Energy bounds for the spin-½ XX chain with nickel-mean bonds

An infinite chain has spins Sₙ of length ½ (ħ = 1). A bond of type A adds SˣₙSˣₙ₊₁ + SʸₙSʸₙ₊₁ to H, and one of type B adds 0.5 (SˣₙSˣₙ₊₁ + SʸₙSʸₙ₊₁). The letters are those of the infinite word that A → ABBB, B → A generates. Bound the ground-state energy per site, e.

Bounds are rounded outwards (lower ones down, upper ones up). Gaps come from the printed bounds.

The word begins ABBBAAAABBBABBBABBBABBBA. The letter counts transform by [[1, 1], [3, 0]], with leading eigenvalue (1 + √13)/2, so A and B have frequencies (−1 + √13)/6 and (7 − √13)/6. Counting longer words in the substituted ones gives theirs likewise. Share each term equally among the windows of three spins that hold it. H is the sum of the windows' operators, so e is at least the mean of their lowest levels.

bonds | frequency | operator | lowest level
AA | (−5 + 2√13)/9 | 0.5 (Sˣ₁Sˣ₂ + Sʸ₁Sʸ₂) + 0.5 (Sˣ₂Sˣ₃ + Sʸ₂Sʸ₃) | −√2/4 ≈ −0.3536
AB | (7 − √13)/18 | 0.5 (Sˣ₁Sˣ₂ + Sʸ₁Sʸ₂) + 0.25 (Sˣ₂Sˣ₃ + Sʸ₂Sʸ₃) | −√5/8 ≈ −0.2795
BA | (7 − √13)/18 | 0.25 (Sˣ₁Sˣ₂ + Sʸ₁Sʸ₂) + 0.5 (Sˣ₂Sˣ₃ + Sʸ₂Sʸ₃) | −√5/8 ≈ −0.2795
BB | (7 − √13)/9 | 0.25 (Sˣ₁Sˣ₂ + Sʸ₁Sʸ₂) + 0.25 (Sˣ₂Sˣ₃ + Sʸ₂Sʸ₃) | −√2/8 ≈ −0.1768

So e ≥ −0.2590.

On four spins equal shares give −0.2700. Shares may depend on the word, if they still add up along the chain. These optimized and rounded ones do better:

bonds | frequency | operator | lowest level
AAA | (−10 + 4√13)/27 | 0.3 (Sˣ₁Sˣ₂ + Sʸ₁Sʸ₂) + 0.4 (Sˣ₂Sˣ₃ + Sʸ₂Sʸ₃) + 0.3 (Sˣ₃Sˣ₄ + Sʸ₃Sʸ₄) | −√13/10 ≈ −0.3606
AAB | (−5 + 2√13)/27 | 0.3 (Sˣ₁Sˣ₂ + Sʸ₁Sʸ₂) + 0.7 (Sˣ₂Sˣ₃ + Sʸ₂Sʸ₃) + 0.3 (Sˣ₃Sˣ₄ + Sʸ₃Sʸ₄) | −√85/20 ≈ −0.4610
ABB | (7 − √13)/18 | 0.1 (Sˣ₂Sˣ₃ + Sʸ₂Sʸ₃) + 0.1 (Sˣ₃Sˣ₄ + Sʸ₃Sʸ₄) | −√2/20 ≈ −0.0707
BAA | (−5 + 2√13)/27 | 0.3 (Sˣ₁Sˣ₂ + Sʸ₁Sʸ₂) + 0.7 (Sˣ₂Sˣ₃ + Sʸ₂Sʸ₃) + 0.3 (Sˣ₃Sˣ₄ + Sʸ₃Sʸ₄) | −√85/20 ≈ −0.4610
BAB | (31 − 7√13)/54 | 0.3 (Sˣ₁Sˣ₂ + Sʸ₁Sʸ₂) + Sˣ₂Sˣ₃ + Sʸ₂Sʸ₃ + 0.3 (Sˣ₃Sˣ₄ + Sʸ₃Sʸ₄) | −√34/10 ≈ −0.5831
BBA | (7 − √13)/18 | 0.1 (Sˣ₁Sˣ₂ + Sʸ₁Sʸ₂) + 0.1 (Sˣ₂Sˣ₃ + Sʸ₂Sʸ₃) | −√2/20 ≈ −0.0707
BBB | (7 − √13)/18 | 0.1 (Sˣ₁Sˣ₂ + Sʸ₁Sʸ₂) + 0.3 (Sˣ₂Sˣ₃ + Sʸ₂Sʸ₃) + 0.1 (Sˣ₃Sˣ₄ + Sʸ₃Sʸ₄) | −√13/20 ≈ −0.1803

So e ≥ −0.2575.

On five spins equal shares give −0.2500. These optimized and rounded ones do better:

bonds | frequency | operator | lowest level
AAAA | (−5 + 2√13)/27 | 0.16 (Sˣ₁Sˣ₂ + Sʸ₁Sʸ₂) + 0.34 (Sˣ₂Sˣ₃ + Sʸ₂Sʸ₃) + 0.34 (Sˣ₃Sˣ₄ + Sʸ₃Sʸ₄) + 0.16 (Sˣ₄Sˣ₅ + Sʸ₄Sʸ₅) | −(8 + √642)/100 ≈ −0.3334
AAAB | (−5 + 2√13)/27 | 0.16 (Sˣ₁Sˣ₂ + Sʸ₁Sʸ₂) + 0.3 (Sˣ₂Sˣ₃ + Sʸ₂Sʸ₃) + 0.4 (Sˣ₃Sˣ₄ + Sʸ₃Sʸ₄) + 0.16 (Sˣ₄Sˣ₅ + Sʸ₄Sʸ₅) | −(8 + √689)/100 ≈ −0.3425
AABB | (−5 + 2√13)/27 | 0.2 (Sˣ₁Sˣ₂ + Sʸ₁Sʸ₂) + 0.42 (Sˣ₂Sˣ₃ + Sʸ₂Sʸ₃) + 0.28 (Sˣ₃Sˣ₄ + Sʸ₃Sʸ₄) + 0.18 (Sˣ₄Sˣ₅ + Sʸ₄Sʸ₅) | −0.3635
ABBB | (7 − √13)/18 | 0.02 (Sˣ₁Sˣ₂ + Sʸ₁Sʸ₂) + 0.04 (Sˣ₂Sˣ₃ + Sʸ₂Sʸ₃) + 0.08 (Sˣ₃Sˣ₄ + Sʸ₃Sʸ₄) + 0.02 (Sˣ₄Sˣ₅ + Sʸ₄Sʸ₅) | −(1 + √21)/100 ≈ −0.0558
BAAA | (−5 + 2√13)/27 | 0.16 (Sˣ₁Sˣ₂ + Sʸ₁Sʸ₂) + 0.4 (Sˣ₂Sˣ₃ + Sʸ₂Sʸ₃) + 0.3 (Sˣ₃Sˣ₄ + Sʸ₃Sʸ₄) + 0.16 (Sˣ₄Sˣ₅ + Sʸ₄Sʸ₅) | −(8 + √689)/100 ≈ −0.3425
BABB | (31 − 7√13)/54 | 0.16 (Sˣ₁Sˣ₂ + Sʸ₁Sʸ₂) + 0.48 (Sˣ₂Sˣ₃ + Sʸ₂Sʸ₃) + 0.28 (Sˣ₃Sˣ₄ + Sʸ₃Sʸ₄) + 0.18 (Sˣ₄Sˣ₅ + Sʸ₄Sʸ₅) | −0.3774
BBAA | (−5 + 2√13)/27 | 0.18 (Sˣ₁Sˣ₂ + Sʸ₁Sʸ₂) + 0.28 (Sˣ₂Sˣ₃ + Sʸ₂Sʸ₃) + 0.42 (Sˣ₃Sˣ₄ + Sʸ₃Sʸ₄) + 0.2 (Sˣ₄Sˣ₅ + Sʸ₄Sʸ₅) | −0.3635
BBAB | (31 − 7√13)/54 | 0.18 (Sˣ₁Sˣ₂ + Sʸ₁Sʸ₂) + 0.28 (Sˣ₂Sˣ₃ + Sʸ₂Sʸ₃) + 0.48 (Sˣ₃Sˣ₄ + Sʸ₃Sʸ₄) + 0.16 (Sˣ₄Sˣ₅ + Sʸ₄Sʸ₅) | −0.3774
BBBA | (7 − √13)/18 | 0.02 (Sˣ₁Sˣ₂ + Sʸ₁Sʸ₂) + 0.06 (Sˣ₂Sˣ₃ + Sʸ₂Sʸ₃) + 0.04 (Sˣ₃Sˣ₄ + Sʸ₃Sʸ₄) + 0.02 (Sˣ₄Sˣ₅ + Sʸ₄Sʸ₅) | −(1 + √14)/100 ≈ −0.0474

So e ≥ −0.2430.

From above, cut the chain into blocks in symmetrized ground states, so that cut bonds average to zero. For example, open blocks have ground energies −0.500 for A, −0.250 for B, −1.118 for AAA, −0.901 for AAB, −0.791 for ABB, −0.707 for BAB and −0.559 for BBB. Optimized cuts give e ≤ −0.190 for blocks of up to 2 spins, −0.210 for 4, −0.221 for 6, −0.224 for 8, −0.226 for 10, −0.227 for 12 and −0.229 for 14. With up to six, the main blocks are BBABB (43% of the spins), BAAAA (18%) and AAAAB (18%). After 8 substitutions A and B become blocks of 1159 and 508 spins that tile the chain with the frequencies of A and B. On them, matrix-product states of bond dimension 16 have energies of at most −271.25 and −118.12, so the mean energy over the mean length gives e ≤ −0.2334.

In the optimized lower bounds below, each window may pass to the next any operator on their common spins, which can beat the shares printed above. A gap is the distance to −0.2334, as a fraction of |e| ≈ 0.2334.

spins | words | equal shares | gap | optimized | gap | time
3 | 4 | −0.2590 | 11% | −0.259 | 11% | 0.1 s
4 | 7 | −0.2700 | 16% | −0.257 | 10% | 0.5 s
5 | 9 | −0.2500 | 7.1% | −0.2429 | 4.1% | 1 s
6 | 10 | −0.255 | 9.3% | −0.2418 | 3.6% | 3 s

Hence −0.2418 ≤ e ≤ −0.2334. The lower bound comes from the optimized windows of six spins in this table, by a separate certificate that is not printed.